The quantum defect of the 1s ns series around a charge 4 with an inner particle of mass 20 and charge −1

In atomic units and in the continuum, with a fixed centre, H = p₁²/40 + p₂²/2 − 4/r₁ − 4/r₂ + 1/r₁₂. Write its levels with L = 0 and even parity as −160 + εₙ, for n = 1, 2, …, and bound εₙ.

Final and intermediate bounds are rounded outwards (lower ones down, upper ones up), with their coefficients rounded in the safe direction. Gaps come from the printed bounds.

1. Projection. Let P put particle 1 in e^(−80r), at −160. States orthogonal to P lie above −40 − 8 = −48 even without repulsion. As ⟨r₁²⟩ = 3/6400 ≤ 0.0217², Pr₁₂P ≤ √(r² + 0.0217²)P, with r = r₂. By Cauchy–Schwarz 1/r₁₂ ≥ P(Pr₁₂P)⁻¹P, so the εₙ lie above the s levels of V = −4/r + 1/√(r² + 0.0217²).

2. Tangents. With y = r/0.0217, the repulsion is 0.0217f(y)/r², where f = y²/√(1 + y²). Its slope y(y² + 2)/(1 + y²)^(3/2) rises until y = √2 and then stays above 1, so f lies above its tangents of slope at most 1, whose coefficients are rounded down here. Each gives a Coulomb potential with a 1/r² term, which is solved by lowering ℓ and n by some δ. The rows include the best of six tangents tried.
At y = 8/15, the line 0.836y − 0.196 gives V ≥ −3.164/r − 0.00426/r², δ = 0.5 − √(0.5² − 0.00852) ≤ 0.00860 and ε₁ ≥ −3.164²/(2·0.9914²) ≥ −5.093.
At y = 3/4, the line 0.984y − 0.288 gives V ≥ −3.016/r − 0.00625/r², δ = 0.5 − √(0.5² − 0.0125) ≤ 0.0127 and ε₁ ≥ −3.016²/(2·0.9873²) ≥ −4.666.
At y² = (√5 − 1)/2, the line y − 0.301 gives V ≥ −3/r − 0.00654/r², δ = 0.5 − √(0.5² − 0.01308) ≤ 0.0133 and ε₁ ≥ −3²/(2·0.9867²) ≥ −4.623.

3. Trial states. The cloud of e^(−80r) has the potential 1/r − (80 + 1/r)e^(−160r) < 1/r. So outer orbitals of charge 3 give εₙ ≤ −9/(2n²), by min–max. For e^(−3r) the exponential term takes off a further (3/83)³·(80 + 83) ≥ 0.0076, so ε₁ ≤ −9/2 − 0.0076 ≤ −4.507.

Result: −4.623 ≤ ε₁ ≤ −4.507. Relative to the fully screened binding energy, 9/2, the gaps are 13.0% (slope 0.836), 3.5% (slope 0.984) and 2.6% (slope 1). Higher up, with the best of these lines each time:
−1.141 ≤ −3²/(2·1.9867²) ≤ ε₂ ≤ −9/8 = −1.125
−0.5045 ≤ −3²/(2·2.9867²) ≤ ε₃ ≤ −1/2 = −0.5
−0.18097 ≤ −3²/(2·4.9867²) ≤ ε₅ ≤ −9/50 = −0.18
−0.011265 ≤ −3²/(2·19.9867²) ≤ ε₂₀ ≤ −9/800 = −0.01125
Every member's quantum defect lies between 0 and 0.0133.